Ising model on the two-layer bcc(110) film, with J₁, J₁′, J₂, J₂′ and J₃′

The infinite two-layer bcc(110) film consists of the integer points (x, y, z) with z = 0 or 1 and x + y + z even, with metric R² = x² + 2y² + 2z². Each site has a spin σ = ±1, and H = Σ J σᵢσⱼ, counting each pair once, with couplings labelled by symmetry class.

class | R² | example | pairs per site
1 | 3 | (0,0,0) to (1,1,0), Δz = 0 | 2
1′ | 3 | (0,0,0) to (1,0,1), Δz = ±1 | 1
2 | 4 | (0,0,0) to (0,1,1), Δz = ±1 | 1
2′ | 4 | (0,0,0) to (2,0,0), Δz = 0 | 1
3′ | 8 | (0,0,0) to (0,2,0), Δz = 0 | 1

Bound the ground-state energy per site, E₀, for (J₁, J₁′, J₂, J₂′, J₃′) = (10, 11, 7, 9, 1), (5, 3, 3, 4, 3), (−5, −4, 2, 2, 2) and (8, 8, 7, −3, 7).

With spatial averages C = ⟨σᵢσⱼ⟩, the energy per site is E = 2J₁C₁ + J₁′C₁′ + J₂C₂ + J₂′C₂′ + J₃′C₃′. An inequality that holds in every state of a small cluster can be averaged over all the cluster's symmetry images. That makes it a linear constraint on these moments in any configuration, periodic or not. Below, a, b, c, … are the values on a cluster's sites, in order, and brackets give the classes of their pairs. Each step adds a constraint that the last optimum violates, and minimizes E again. The steps were picked from a wider search, with the final certificate known.

For (10, 11, 7, 9, 1), E = 20C₁ + 11C₁′ + 7C₂ + 9C₂′ + C₃′. Term by term, E ≥ −48 at the moments (C₁, C₁′, C₂, C₂′, C₃′) = (−1, −1, −1, −1, −1).
On the triangle a (0,0,0), b (2,0,0), c (1,1,0) [ac, bc in class 1; ab in 2′], ⟨(a+b+c)²⟩ = 3 + 4C₁ + 2C₂′ ≥ 1, as the sum is odd, so L₁ = 1 + 2C₁ + C₂′ ≥ 0. It was −2 at the last optimum; now linear programming gives E ≥ −30 at (−1, −1, −1, 1, −1).
On the triangle a (0,0,0), b (1,1,0), c (1,0,1) [ab in 1; ac in 1′; bc in 2], (a+b+c)² ≥ 1 gives L₂ = 1 + C₁ + C₁′ + C₂ ≥ 0. It was −2; now E ≥ −21 at (0, −1, 0, −1, −1).
On (0,0,0), (2,0,0), (1,0,1) [ac, bc in 1′; ab in 2′], (a+b+c)² ≥ 1 gives L₃ = 1 + 2C₁′ + C₂′ ≥ 0. It was −2; now E ≥ −17 at (0, 0, −1, −1, −1).
On (0,0,0), (0,2,0), (0,1,1) [ac, bc in 2; ab in 3′], (a+b+c)² ≥ 1 gives L₄ = 1 + 2C₂ + C₃′ ≥ 0. It was −2; now E ≥ −33/2 at (−1/2, −1/2, 0, 0, −1).
On (0,0,0), (1,1,0), (0,2,0) [ab, bc in 1; ac in 3′], (a+b+c)² ≥ 1 gives L₅ = 1 + 2C₁ + C₃′ ≥ 0. It was −1; now E ≥ −16 at (−1/3, −1/3, −1/3, −1/3, −1/3).
On a (1,−1,0), b (0,0,0), c (2,0,0), d (1,1,0), e (1,0,1) [ab, ac, bd, cd in 1; be, ce in 1′; ae, de in 2; bc in 2′; ad in 3′], ⟨(a+b+c+d+e)²⟩ = 5 + 8C₁ + 4C₁′ + 4C₂ + 2C₂′ + 2C₃′ ≥ 1, so L₆ = 2 + 4C₁ + 2C₁′ + 2C₂ + C₂′ + C₃′ ≥ 0. It was −4/3; now E ≥ −15 at (0, 0, −1, −1, 1).
The certificate is E + 15 = 3L₁ + 2L₃ + (7/2)L₆ + (1/2)(1 + C₂′) + (5/2)(1 − C₃′), in which no term is negative. From above, a search of periodic cells suggests σ = −1 only where x + 2y ≡ 0, 1 mod 4 (8-site cell). Per cell 8 of 16, 4 of 8, 8 of 8, 8 of 8 and 0 of 8 pairs are antiparallel, which matches the optimum, so E₀ = −15.
Relative to the ordering energy (a uniformly random configuration’s energy minus this one’s), 15, the gap went 220%, 100%, 40%, 13%, 10%, 6.7%, 0, and dropping one constraint reopens it to 40% (L₁), 27% (L₃) or 6.7% (L₆). For general couplings the multipliers are J₁ − J₂ on L₁, (J₁′ − J₂)/2 on L₃, J₂/2 on L₆, (2J₂ + 2J₂′ − 2J₁ − J₁′)/2 on (1 + C₂′) and (J₂ − 2J₃′)/2 on (1 − C₃′). Varying J₂′ alone, the proof holds for J₂′ ≥ 17/2. Below 17/2 the structure is beaten by σ = −1 only where x ≡ 0 mod 2 (4-site cell), with moments (−1, −1, 1, 1, 1).

For (5, 3, 3, 4, 3), E = 10C₁ + 3C₁′ + 3C₂ + 4C₂′ + 3C₃′. With L₁ to L₆, E ≥ −7 at (0, 0, 0, −1, −1).
The certificate is E + 7 = 2L₁ + (3/2)L₆ + (1/2)(1 + C₂′) + (3/2)(1 + C₃′). Take σ = −1 only where x − y ≡ 0, 1 mod 4 (4-site cell). Per cell 4 of 8, 2 of 4, 2 of 4, 4 of 4 and 4 of 4 pairs are antiparallel, which matches the optimum, so E₀ = −7.
Relative to the ordering energy, 7, dropping one constraint reopens the gap to 14% (L₁) or 9.5% (L₆). The simpler choice of σ = −1 only where z ≡ 0 mod 2 (2-site cell) has moments (1, −1, −1, 1, 1), so the certificate's nonzero terms are L₁ = 4, L₆ = 4, 1 + C₂′ = 2 and 1 + C₃′ = 2, and it lies 2·4 + (3/2)·4 + (1/2)·2 + (3/2)·2 = 18 above the lower bound.

For (−5, −4, 2, 2, 2), E = −10C₁ − 4C₁′ + 2C₂ + 2C₂′ + 2C₃′. With L₁ to L₆, E ≥ −18 at (1, 1, 0, −1, −1).
On the sites of L₅, (a−b+c)² ≥ 1 gives L₇ = 1 − 2C₁ + C₃′ ≥ 0. It was −2; now E ≥ −16 at (1, 1, −1, −1, 1).
On the sites of L₁, (a+b−c)² ≥ 1 gives L₈ = 1 − 2C₁ + C₂′ ≥ 0. It was −2; now E ≥ −12 at (1, 1, −1, 1, 1).
On the sites of L₂, (b+c−a)² ≥ 1 gives L₉ = 1 − C₁ − C₁′ + C₂ ≥ 0. It was −2; now E ≥ −8 at (1, 1, 1, 1, 1).
The certificate is E + 8 = 2L₇ + 2L₈ + 2L₉ + 2(1 − C₁′). Take σ = +1 everywhere. Per cell 0 of 4, 0 of 2, 0 of 2, 0 of 2 and 0 of 2 pairs are antiparallel, which matches the optimum, so E₀ = −8.
Relative to the ordering energy, 8, the gap went 125%, 100%, 50%, 0, and dropping one constraint reopens it to 50% (L₇), 50% (L₈) or 50% (L₉). For general couplings the multipliers are J₃′ on L₇, J₂′ on L₈, J₂ on L₉, −2J₁ − J₂ − 2J₂′ − 2J₃′ on (1 − C₁) and −J₁′ − J₂ on (1 − C₁′). Varying J₁′ alone, the proof holds for J₁′ ≤ −2. Above −2 the structure is beaten by σ = −1 only where z ≡ 0 mod 2 (2-site cell), with moments (1, −1, −1, 1, 1).

For (8, 8, 7, −3, 7), E = 16C₁ + 8C₁′ + 7C₂ − 3C₂′ + 7C₃′. With L₁ to L₉, E ≥ −18 at (0, −1, 0, 1, −1).
The certificate is E + 18 = 7L₂ + (9/2)L₅ + (1 + C₁′) + 3(1 − C₂′) + (5/2)(1 + C₃′). Take σ = −1 only where 2x + y ≡ 0, 1 mod 4 (8-site cell). Per cell 8 of 16, 8 of 8, 4 of 8, 0 of 8 and 8 of 8 pairs are antiparallel, which matches the optimum, so E₀ = −18.
Relative to the ordering energy, 18, dropping one constraint reopens the gap to 5.6% (L₅). Dropping just L₂ costs nothing. As C₁ = (1/2)L₅ − (1/2)(1 + C₃′), any configuration within ε of E₀ has −(1/5)ε ≤ C₁ ≤ (1/9)ε.

The searches whose results were kept took 0.7 s.